A random-field ferromagnet on the two-leg ladder, repeating every 18 sites

The infinite two-leg ladder consists of the integer points (x, y) with y = 0 or 1, with metric R² = x² + y². Spins σ = ±1 have H = −Σ J σσ′ − Σ η σ, with bonds on the pairs at R² = 1. The couplings have period (9,0). A cell's sites are a (0,0), b (1,0), c (2,0), d (3,0), e (4,0), f (5,0), g (6,0), h (7,0), i (8,0), j (0,1), k (1,1), l (2,1), m (3,1), n (4,1), o (5,1), p (6,1), q (7,1), r (8,1). Two letters name a bond, which may cross into the next cell. Unless listed, J = 1 and η = 0.

Sample 1: η = −1 on a, c, h, i, l, o; η = 1 on r; η = −2 on g, k, q; η = 2 on b, e, j; η = 3 on f, p.
Sample 2: η = −1 on a, n, p; η = −2 on f, k; η = 2 on h; η = −3 on g, l; η = 3 on e, i, r.
Sample 3: η = 1 on b, h; η = −2 on a, k; η = −3 on c, p, q; η = 3 on m.
Sample 4: η = −1 on c, f; η = 1 on o; η = 2 on j, k; η = −3 on q; η = 3 on b, e, n.

Bound each sample's ground-state energy per cell, E₀, over all configurations of the infinite lattice.

Per cell, E = −S + 2W, where S is the sum of the strengths |J| and |η|, and W is that sum over the broken (positive) terms. A path of bonds between opposite fields, written [a…b], must break a bond or an end's field. If such paths are weighted so that those through each term add to at most its strength, their total weight is at most W. Those tried here repeat no letter and have at most 6 terms.

Sample 1 has S = 52. Its shortest candidates have 3 terms ([ab], [aj], [bc], [bk], [fg], [fo], [gp], [ir], [jk], [op], [pq], [qr]), and the best weights give W ≥ 9. Breaking bc, bk, fg, gp, jk, pq, a, o, r in every cell (a single letter is a field) would pay for these, but gives [bai] no break. Allowing up to 4, 5 terms (31, 72 candidates) gives 10, 11.
The certificate puts weight 1 on [aj], [bk], [fg], [gp], [jk], [op], [pq], [qr], [bai], [cde], [enml]. So E₀ ≥ −52 + 2·11 = −30.
Setting σ = +1 only on e, f, n, o, p breaks de, fg, gp, mn, pq, b, j, o, r, so W = 11 and E₀ = −30. The shortest paths proved 82% of W. A ground state can break terms with spare strength only at zero density, and here these are bc, cl, dm, ef, fo, gh, hi, hq, ir, jr, kl, no, f, h.

Sample 2 has S = 51. Its shortest candidates have 3 terms ([ai], [ef], [en], [gh]), and the best weights give W ≥ 4. Breaking ai, ef, en, gh in every cell would pay for these, but gives [ajr] no break. Allowing up to 4, 5 terms (14, 36 candidates) gives 6, 7.
The certificate puts weight 1 on [ai], [ef], [en], [gh], [kjr], [pqr], [edcl]. So E₀ ≥ −51 + 2·7 = −37.
Setting σ = +1 only on e, h, i, q, r breaks ai, de, ef, en, gh, jr, pq, so W = 7 and E₀ = −37. The shortest paths proved 57% of W. Strength is spare on ab, aj, bc, bk, dm, fg, fo, gp, hi, hq, ir, kl, lm, mn, no, op, f, g, h, i, k, l, r.

Sample 3 has S = 45. Its shortest candidates have 3 terms ([ab], [bc], [bk], [hq]), and the best weights give W ≥ 2. Breaking hq, b in every cell would pay for these, but gives [aih] no break. Allowing up to 4, 5 terms (10, 17 candidates) gives 4, 5.
The certificate puts weight 1 on [ab], [hq], [cdm], [klm], [mnop]. So E₀ ≥ −45 + 2·5 = −35.
Setting σ = +1 only on m breaks dm, lm, mn, b, h, so W = 5 and E₀ = −35. The shortest paths proved 40% of W. Strength is spare on ai, aj, bc, bk, cl, de, ef, en, fg, fo, gh, gp, hi, ir, jk, jr, pq, qr, a, c, k, p, q.

Sample 4 has S = 46. Its shortest candidates have 3 terms ([bc], [ef], [fo]), and the best weights give W ≥ 2. Breaking bc, f in every cell would pay for these, but gives [cde] no break. Allowing up to 4, 5, 6 terms (10, 22, 48 candidates) gives 4, 4, 5.
The certificate puts weight 1 on [bc], [ef], [jrq], [opq], [baihq]. So E₀ ≥ −46 + 2·5 = −36.
Setting σ = +1 on the whole cell breaks c, f, q, so W = 5 and E₀ = −36. The shortest paths proved 40% of W. Strength is spare on aj, bk, cd, cl, de, dm, en, fg, fo, gh, gp, ir, jk, kl, lm, mn, no, b, e, j, k, n.

All this took 0.1 s.